Sharing the kinetic energy among the terms of the potential 0.25 ln r + 0.25r² + r⁶

In the continuum in three dimensions, H = −∇² + V(r) (ħ = 1, mass ½), with V(r) = 0.25 ln r + 0.25r² + r⁶. Bound the lowest level E for ℓ = 0, ℓ = 1 and ℓ = 3 by splitting H into three one-term problems. Errors, in brackets, are relative to the kinetic energy.

Bounds are rounded outwards (lower ones down, upper ones up), and the scaled levels ε are rounded down. Errors come from the printed numbers.

Give each term a share x of T = −∇². The lowest level of a sum is at least the sum of the lowest levels, which by scaling are 0.25[ε − ½ ln(0.25/x)] for 0.25 ln r, 0.5√x ε for 0.25r² and x^(3/4) ε for r⁶. Each ε is the level for coefficients of unit size. It depends on λ, where the centrifugal term is (λ² − ¼)/r². For r², ε = 2 + 2λ. Validated node counts bound ε from below in the other cases. The best shares make ⟨T⟩ equal in the pieces' own ground states. Next, λ²/r² can have its own shares y, so that a piece's kinetic part is proportional to x(−d²/dr² − 1/(4r²)) + yλ²/r², and its own λ is λ√(y/x). The best y make the pieces agree on ⟨1/r²⟩ too. Moments are uncertified, as is a piece's slack, which is its energy in the true state minus its lowest level. Errors are measured from the middle of the true level's interval.

For ℓ = 0, λ = 0.5, and the true level has 4.4327 < E < 4.4328, ⟨T⟩ ≈ 3.33 and ⟨1/r²⟩ ≈ 3.87. With ε = 1.04433, 3 and 4.33859, equal shares give 0.297 + 0.866 + 1.903, or E ≥ 3.06 (41%), and ⟨T⟩ ≈ 0.375, 1.30 and 4.28. Shares 0.0375, 0.0507 and 0.9118 give 0.0239 + 0.3377 + 4.0483, or E ≥ 4.409 (0.71%), with ⟨T⟩ ≈ 3.33, 3.33 and 3.33, and ⟨1/r²⟩ ≈ 5.42, 4.44 and 3.78. With both kinds of share:
term | x | y | own λ | ε | level | ⟨1/r²⟩ | share of slack
0.25 ln r | 0.025 | 0.0686 | 0.82825 | 1.28127 | 0.0325 | 3.89 | 63%
0.25r² | 0.045 | 0.0662 | 0.60645 | 3.21289 | 0.3408 | 3.89 | 31%
r⁶ | 0.93 | 0.8652 | 0.48227 | 4.27315 | 4.0468 | 3.89 | 6%
This sums to E ≥ 4.420 (0.38%), so y removes 46% of the error. The radial function exp(−½(r/b)²) has ⟨H⟩ ≈ 1.5/b² + 0.00456125 + 0.25 ln b + 0.375b² + 13.125b⁶. At b = 0.658 that is 3.464 − 0.100 + 0.162 + 1.065, so E ≤ 4.60 (5.0%). The radial function exp(−½(r/b)^2.6) has ⟨H⟩ ≈ 2.230584/b² − 0.0335734 + 0.25 ln b + 0.260223b² + 3.41934b⁶. At b = 0.817 that is 3.3418 − 0.0841 + 0.1737 + 1.0169, so E ≤ 4.449 (0.49%).

For ℓ = 1, λ = 1.5, and the true level has 8.69532 < E < 8.69533, ⟨T⟩ ≈ 6.45 and ⟨1/r²⟩ ≈ 1.55. With ε = 1.64114, 5 and 8.46549, equal shares give 0.446 + 1.443 + 3.714, or E ≥ 5.60 (48%), and ⟨T⟩ ≈ 0.375, 2.17 and 8.36. Shares 0.0194, 0.0376 and 0.943 give 0.0908 + 0.4848 + 8.1009, or E ≥ 8.676 (0.30%), with ⟨T⟩ ≈ 6.44, 6.45 and 6.44, and ⟨1/r²⟩ ≈ 1.94, 1.72 and 1.53. With both kinds of share:
term | x | y | own λ | ε | level | ⟨1/r²⟩
0.25 ln r | 0.0089 | 0.0283 | 2.6748 | 2.06623 | 0.09963 | 1.55
0.25r² | 0.028 | 0.0464 | 1.9310 | 5.8619 | 0.49044 | 1.55
r⁶ | 0.9631 | 0.9253 | 1.4703 | 8.33119 | 8.09954 | 1.55
This sums to E ≥ 8.6896 (0.089%), so y removes 70% of the error. The radial function r exp(−½(r/b)^2.7) has ⟨H⟩ ≈ 4.27857/b² + 0.0298627 + 0.25 ln b + 0.375647b² + 6.96506b⁶. At b = 0.814 that is 6.4573 − 0.0216 + 0.2489 + 2.0261, so E ≤ 8.711 (0.24%).

For ℓ = 3, λ = 3.5, and the true level has 19.30028 < E < 19.30029, ⟨T⟩ ≈ 14.3 and ⟨1/r²⟩ ≈ 0.846. With ε = 2.28414, 9 and 18.9027, equal shares give 0.607 + 2.598 + 8.292, or E ≥ 11.4 (55%), and ⟨T⟩ ≈ 0.375, 3.90 and 18.7. Shares 0.00874, 0.0248 and 0.96646 give 0.1518 + 0.7087 + 18.4252, or E ≥ 19.285 (0.11%), with ⟨T⟩ ≈ 14.3, 14.3 and 14.3, and ⟨1/r²⟩ ≈ 0.970, 0.907 and 0.843. With both kinds of share:
term | x | y | own λ | ε | level | ⟨1/r²⟩
0.25 ln r | 0.0031 | 0.0109 | 6.5630 | 2.8306 | 0.15889 | 0.845
0.25r² | 0.016 | 0.0285 | 4.6712 | 11.3424 | 0.71736 | 0.846
r⁶ | 0.9809 | 0.9606 | 3.4636 | 18.69 | 18.42162 | 0.846
This sums to E ≥ 19.2978 (0.017%), so y removes 84% of the error. The radial function r³ exp(−½(r/b)^2.7) has ⟨H⟩ ≈ 8.68689/b² + 0.0969016 + 0.25 ln b + 0.593034b² + 20.6113b⁶. At b = 0.779 that is 14.3149 + 0.0345 + 0.3599 + 4.6061, so E ≤ 19.316 (0.11%).